Driven two-mode Jaynes–Cummings model: which of two sectors lies lower

A doublet (σz = ±1, σ₊ = σ₋† = |↑⟩⟨↓|) couples to untruncated oscillators a and b. In units of a's quantum,
H = a†a + b†b + σz + 0.6(abσ₊ + a†b†σ₋) + 0.5(σ₊ + σ₋).
E₁ is the lowest energy among the states that H connects to |0,0,↓⟩ (no quanta in a, none in b), and E₂ the same for |0,1,↓⟩. Enclose E₂ − E₁.

Bounds are rounded outwards (lower ones down, upper ones up), and pivots are rounded down. Gaps come from the printed numbers.

First sector. abσ₊ annihilates |0,0,↓⟩, and σ₊ and a†b†σ₋ alternately generate |0,0,↓⟩, |0,0,↑⟩, |1,1,↓⟩, |1,1,↑⟩, |2,2,↓⟩, …. In this chain d(n) = ⟨n|H|n⟩ and β(n) = ⟨n−1|H|n⟩², counting sites from 0.
|j,j,↓⟩: d(2j) = j + j − 1 = 2j − 1, β(2j) = 0.36j².
|j,j,↑⟩: d(2j+1) = j + j + 1 = 2j + 1, β(2j+1) = 0.25.
Thus d = −1, 1, 1, 3, 3, 5, 5, 7, … and β = 0, 0.25, 0.36, 0.25, 1.44, 0.25, 3.24, 0.25, ….

Second sector. abσ₊ annihilates |0,1,↓⟩, and σ₊ and a†b†σ₋ alternately generate |0,1,↓⟩, |0,1,↑⟩, |1,2,↓⟩, |1,2,↑⟩, |2,3,↓⟩, ….
|j,j+1,↓⟩: d(2j) = j + (j+1) − 1 = 2j, β(2j) = 0.36j(j+1).
|j,j+1,↑⟩: d(2j+1) = j + (j+1) + 1 = 2j + 2, β(2j+1) = 0.25.
Thus d = 0, 2, 2, 4, 4, 6, 6, 8, … and β = 0, 0.25, 0.72, 0.25, 2.16, 0.25, 4.32, 0.25, ….

In the first sector, ψ = (20, −5, 1) has Σψ² = 426 and Σdψ² = −400 + 25 + 1 = −374, and the links subtract 2(100√0.25 + 5√0.36) ≥ 106, so ⟨H⟩ ≤ (−374 − 106)/426 ≤ −1.126. For any weight q > 0, a link can lower the energy by at most qψ(n)² + (β/q)ψ(n−1)², by a completed square. So H ≥ diag R, with R(n) = d(n) − q(n) − β(n+1)/q(n+1) and q(0) = 0. In the second sector, q(2j) = j+1 and q(2j+1) = 2.5 give, for n ≥ 1,
R(2j) = 2j − (j+1) − 0.1 = j − 1.1,
R(2j+1) = 2j + 2 − 2.5 − 0.36(j+1) = 1.64j − 0.86.
Beyond site 3, R(n) ≥ R(4) = 0.9 ≥ x = −0.141, so there the pivots of H − x, eliminated inwards by p(n) = d(n) − x − β(n+1)/p(n+1), are at least q(n). From q(4) = 3, rounding down:
p(3): 4.141 − 2.16/3 → 3.421
p(2): 2.141 − 0.25/3.421 → 2.067
p(1): 2.141 − 0.72/2.067 → 1.792
p(0): 0.141 − 0.25/1.792 → 0.001
All are positive, so E₂ ≥ −0.141 > −1.126 ≥ E₁.

Conversely, for E₂, ψ = (50, −14, 6, −1) has Σψ² = 2733 and Σdψ² = 392 + 72 + 4 = 468, and the links subtract 2(700√0.25 + 84√0.72 + 6√0.25) ≥ 848.5, so ⟨H⟩ ≤ (468 − 848.5)/2733 ≤ −0.139. For E₁, q(2j) = 1.6j and q(2j+1) = 2.5 give
R(2j) = 2j − 1 − 1.6j − 0.1 = 0.4j − 1.1,
R(2j+1) = 2j + 1 − 2.5 − 0.225(j+1) = 1.775j − 1.725.
Beyond site 3, R(n) ≥ R(4) = −0.3 ≥ x = −1.129, and from q(4) = 3.2:
p(3): 4.129 − 1.44/3.2 → 3.679
p(2): 2.129 − 0.25/3.679 → 2.061
p(1): 2.129 − 0.36/2.061 → 1.954
p(0): 0.129 − 0.25/1.954 → 0.001
Hence 0.985 ≤ E₂ − E₁ ≤ −0.139 + 1.129 = 0.99.

With more digits, and the two gaps' sum relative to the splitting of about 0.988:
last site kept | E₁ | E₂ | both gaps/splitting | decided | time
1 | [−1.132, −1.118] | [−0.141, −0.118] | 0.037 | yes | 4 ms
2 | [−1.12817, −1.12765] | [−0.1400, −0.1387] | 0.0018 | yes | 5 ms
3 | [−1.127993, −1.127954] | [−0.13958, −0.13942] | 2.0e-4 | yes | 6 ms
4 | [−1.12798401, −1.12798321] | [−0.1395297, −0.1395267] | 3.8e-6 | yes | 5 ms
So 0.9884535 ≤ E₂ − E₁ ≤ 0.9884574 from the last row, against 1 without the coupling. The last row's upper states have ⟨a†a⟩ ≈ 0.00529, ⟨b†b⟩ ≈ 0.00529 and ⟨σz⟩ ≈ −0.877, against ⟨a†a⟩ ≈ 0.0123, ⟨b†b⟩ ≈ 1.01 and ⟨σz⟩ ≈ −0.857 (uncertified).

With the couplings scaled by λ:
λ | E₂ − E₁
0.25 | [0.999, 1.000]
0.5 | [0.999, 1.000]
0.75 | [0.996, 0.997]
1 | [0.988, 0.989]
1.25 | [0.972, 0.973]
1.5 | [0.943, 0.944]
2 | [0.841, 0.842]